Inner projections for two electrons in a three-dimensional trap, with screened Coulomb repulsion

Two electrons in ℝ³ have H = ½(p₁² + p₂² + r₁² + r₂²) + V in oscillator units, with V = 10/(0.25r + r³) at distance r. E is the lowest level with relative angular momentum 2 (a singlet) and an unexcited centre of mass.

Bounds are rounded outwards (lower ones down, upper ones up). Gaps come from the printed numbers.

Write the state as f(r) times the free r² exp(−r²/4). On f, H = 5 + K + V, and means ⟨…⟩ have the weight r⁶ exp(−r²/2). Here Krᵏ = k rᵏ − k(k + 5) rᵏ⁻², so Kr = −6/r + r and Kr² = −14 + 2r². Its levels are 0, 2, 4, … ⟨Krᵏ⟩ = 0 and ⟨r⟩ = μ = (16/5)√(2/π) ≈ 2.553231 give ⟨r⁻¹⟩ = (1/6)μ, ⟨r²⟩ = 7, ⟨r³⟩ = 8μ, ⟨r⁴⟩ = 63, ⟨r⁵⟩ = 80μ, ⟨r⁶⟩ = 693 and ⟨r⁷⟩ = 960μ.

Schwarz's inequality gives V ≥ |g⟩⟨g|/⟨g²/V⟩ for any g. Choosing g = (K − ε)f makes this weaker repulsion solvable: it lifts as many of K's levels above ε as the quadratic form G = ⟨fg⟩ + ⟨g²/V⟩ has negative directions. Try f = 1 + (20/3)r, with Kf = −40/r + (20/3)r and 1/V = (0.25r + r³)/10:
⟨f²⟩ = ⟨1 + (40/3)r + (400/9)r²⟩ = 1 + (40/3)μ + 2800/9 = 2809/9 + (40/3)μ
⟨f Kf⟩ = ⟨−40/r − 800/3 + (20/3)r + (400/9)r²⟩ = −(20/3)μ − 800/3 + (20/3)μ + 2800/9 = 400/9
⟨(0.25r + r³)f²⟩ = ⟨(1/4)r + (10/3)r² + (109/9)r³ + (40/3)r⁴ + (400/9)r⁵⟩ = (1/4)μ + 70/3 + (872/9)μ + 840 + (32000/9)μ = 2590/3 + (131497/36)μ
⟨(0.25r + r³)f Kf⟩ = ⟨−10 − (200/3)r − (115/3)r² − (2300/9)r³ + (20/3)r⁴ + (400/9)r⁵⟩ = 425/3 + (13000/9)μ
⟨(0.25r + r³)(Kf)²⟩ = ⟨400/r + (4400/3)r − (4700/9)r³ + (400/9)r⁵⟩ = (200/3)μ + (4400/3)μ − (37600/9)μ + (32000/9)μ = (8200/9)μ.
So G ≈ 277.07 − 1112.1ε + 1019.0ε², negative from 0.385 to 0.707. Hence E − 5 ≥ 0.706.

At ε = 0.714, one level must be lifted:
f = 1 − 3.4r + 0.16r²
g = 20.4/r − 2.954 − 0.9724r + 0.20576r²
⟨fg⟩ ≈ ⟨20.4/r − 72.314 + 12.3352r + 3.03928r² − 0.855168r³ + 0.0329216r⁴⟩ ≈ −26.2569
⟨g²/V⟩ ≈ ⟨10.404/r − 3.01308 + 40.8423r − 11.69882r² − 3.101532r³ + 1.403991r⁴ − 0.0259484r⁵ − 0.0400162r⁶ + 0.004233718r⁷⟩ ≈ 26.2482.
G ≈ −0.0087 < 0, so E − 5 ≥ 0.714. Bazley's projection on 1, 2, 4, 8 and 16 of K's eigenfunctions gives 0.474, 0.639, 0.702, 0.71357 and 0.714537.

Building f from the first n of 1, r, r², …, with Rayleigh–Ritz in the same, encloses E − 5. Gaps are relative to V's shift of this level, about 0.715.
n | lower | upper | gap | time
2 | 0.7067 | 0.7160 | 1.3% | 40 ms
3 | 0.71422 | 0.71462 | 0.056% | 10 ms
4 | 0.714510 | 0.714610 | 0.014% | 20 ms
6 | 0.714537 | 0.714580 | 0.0060% | 30 ms
8 | 0.7145676 | 0.7145727 | 0.00071% | 40 ms
12 | 0.714572217 | 0.714572239 | 3.1×10⁻⁶% | 70 ms
So 5.714572217 ≤ E ≤ 5.714572239.